Ground-space overlaps and the gap of a qutrit chain with a matrix-product ground state

On an infinite chain with the states |0⟩, |1⟩, |2⟩, Ω has amplitudes ⋯A(s₁)A(s₂)⋯, where
A(0) = [[0,1], [−1,−1]]
A(1) = [[1,−2], [−1,−2]]
A(2) = [[2,−1], [−1,1]]
In H = Σhᵢ, each h projects 2 adjacent sites on the kernel of their density matrix in Ω. Bound the bulk gap Δ.

All bounds are rounded outwards (lower ones down, upper ones up). Percentages come from the printed bounds.

The entries of A(s₁)A(s₂) give the 2-site states that occur in Ω:
(1,1): −|00⟩ − |01⟩ − |02⟩ + 2|10⟩ + 3|11⟩ + 4|12⟩ + |20⟩ + 3|21⟩ + 5|22⟩
(1,2): −|00⟩ − 2|01⟩ + |02⟩ + 3|10⟩ + 2|11⟩ − 3|12⟩ + 3|20⟩ − 2|21⟩ − 3|22⟩
(2,1): |00⟩ − |02⟩ + 2|10⟩ + |11⟩ − |20⟩ − 2|21⟩ − 3|22⟩
(2,2): 4|01⟩ + |10⟩ + 6|11⟩ − |12⟩ − 2|20⟩ + 2|22⟩
They span 4 of 9 dimensions. Products of length 2 span all 2×2 matrices and 3 sites have exactly 4 zero-energy states. So on any longer stretch those differ only by their end indices, and Ω is the infinite chain's only one.

Lower bounds. Let εₘ be the least nonzero level of m consecutive terms with open ends. Terms more than 1 apart commute, so their products are ≥ 0, and ‖h‖ ≤ 1. Squaring the block and adding its translates, as Knabe did, then gives Δ ≥ (mεₘ − 1)/(m − 1), which no length below makes positive. A semidefinite program also finds a γ for which H² − γH splits into positive m-term pieces and positive distant products, so Δ ≥ γ.
m | largest matrix | εₘ ≥ | unknowns in the program | γ | seconds
2 | 27 | 0.3694 | 15 | fails (≈ −0.041) | 0.01
3 | 81 | 0.2511 | 276 | 0.0317 | 0.1
4 | 243 | 0.1779 | 3003 | 0.0395 | 10
5 | 729 | 0.1332 | – | not run | 0.5

The transfer map E(X) = ΣA(s)XA(s)ᵀ is [[5,−4,−4,6], [−3,0,2,2], [−3,2,0,2], [3,2,2,6]] on X₁₁,X₁₂,X₂₁,X₂₂. From (x + 4)(x + 2)(x − 7)(x − 10) = 0 its top eigenvalue is λ = 10, with left eigenvector L = [[6,−1], [−1,8]] and right R = [[4,−1], [−1,2]]. The next in modulus is 7, so the correlation length is 2.80.

Inner products of n-site ground states are entries of Eⁿ:
E²: [[67,−16,−16,50], [−15,20,16,−2], [−15,16,20,−2], [21,4,4,62]]
E³: [[581,−200,−200,638], [−189,88,96,−30], [−189,96,88,−30], [267,48,48,514]]
E⁴: [[6019,−1448,−1448,6514], [−1587,888,872,−946], [−1587,872,888,−946], [2589,56,56,4878]]
E⁵: [[58325,−13944,−13944,69406], [−16053,6200,6232,−11678], [−16053,6232,6200,−11678], [27243,−488,−488,45026]]
They fix δ = ‖G_XY G_YZ − G_XYZ‖, where G projects on the zero-energy states of adjacent stretches X, Y, Z. Following Fannes, Nachtergaele and Werner, cover the chain by blocks XY of m terms, s = |X| = |Z| sites apart. Each is at least εₘ(1 − G), and those projectors add up to an operator with gap at least 1 − 2δ. Averaging over the s placements gives Δ ≥ (s/m)εₘ(1 − 2δ):
2+1+2 sites: δ ≤ 0.689, no bound
2+2+2 sites: δ ≤ 0.475, Δ ≥ (2/3)·0.2511·0.05 ≥ 0.00837
3+2+3 sites: δ ≤ 0.525, no bound
3+3+3 sites: δ ≤ 0.384, Δ ≥ (3/5)·0.1332·0.232 ≥ 0.0185
Nachtergaele's martingale method instead sorts an excitation by the leftmost site Z at which it leaves the ground space. If YZ has n sites and m terms, X is infinite and δ√n < 1, then Δ ≥ εₘ(1 − δ√n)²/m:
∞+2+1 sites: δ ≤ 0.415, δ√3 ≤ 0.719, Δ ≥ 0.3694·0.281²/2 ≥ 0.0145
∞+3+1 sites: δ ≤ 0.296, δ√4 ≤ 0.592, Δ ≥ 0.2511·0.408²/3 ≥ 0.0139
∞+4+1 sites: δ ≤ 0.209, δ√5 ≤ 0.468, Δ ≥ 0.1779·0.532²/4 ≥ 0.0125
∞+5+1 sites: δ ≤ 0.15, δ√6 ≤ 0.368, Δ ≥ 0.1332·0.632²/5 ≥ 0.0106

One site has density matrix [[23,7,−3], [7,76,53], [−3,53,111]]/210. A single mode Σₓe^(ikx)(Oₓ − ⟨O⟩)Ω is orthogonal to Ω, so Δ is at most its energy f/S, where f and S are the Fourier sums over all x of ⟨O₀†HOₓ⟩ and of the connected Cₓ = ⟨O₀†Oₓ⟩. Cₓ and S come from unrounded values:
O | ⟨O⟩ | C₀, C₁, C₂ | f | k | S | Δ ≤
|0⟩⟨0| | 23/210 | 0.0975, 61/22050, 0.00591 | 0.1180 − 0.02851 cos k | 0 | 0.1349 | 0.664
|0⟩⟨1| | 1/30 | 0.361, −11/504, 0.0192 | 0.4523 + 0.02299 cos k | π | 0.4538 | 0.947
|0⟩⟨2| | −1/70 | 0.528, 12/1225, −2/18375 | 0.6069 + 0.1244 cos k | π | 0.5166 | 0.934
|1⟩⟨0| | 1/30 | 683/6300, −11/504, 0.0192 | 0.08913 − 0.01807 cos k | π | 0.2014 | 0.533
|1⟩⟨1| | 38/105 | 0.231, 64/2205, 64/2205 | 0.259 − 0.00646 cos k | 0 | 0.466 | 0.542
|1⟩⟨2| | 53/210 | 0.465, 0.0499, 0.0403 | 0.580 + 0.00134 cos k | 0 | 0.831 | 0.700
|2⟩⟨0| | −1/70 | 0.109, 12/1225, −2/18375 | 0.11755 + 0.048193 cos k | π | 0.097582 | 0.711
|2⟩⟨1| | 53/210 | 0.298, 0.0499, 0.0403 | 0.359 − 0.000338 cos k | 0 | 0.665 | 0.540
|2⟩⟨2| | 37/70 | 0.249, 201/2450, 51/980 | 0.236 + 0.0329 cos k | 0 | 0.770 | 0.350
Optimizing a plane wave of one tensor that replaces the A's on 1, 2, 3, 4, 5 sites (8, 24, 72, 216, 648 parameters, 2 s) gives Δ ≤ 0.0536, 0.0529, 0.0526, 0.0524, 0.0522 at k = 0.

So 0.0395 ≤ Δ ≤ 0.0522, a width of 24% of the upper bound. Overlapping blocks reach 35% of the upper bound, and the martingale method 28%.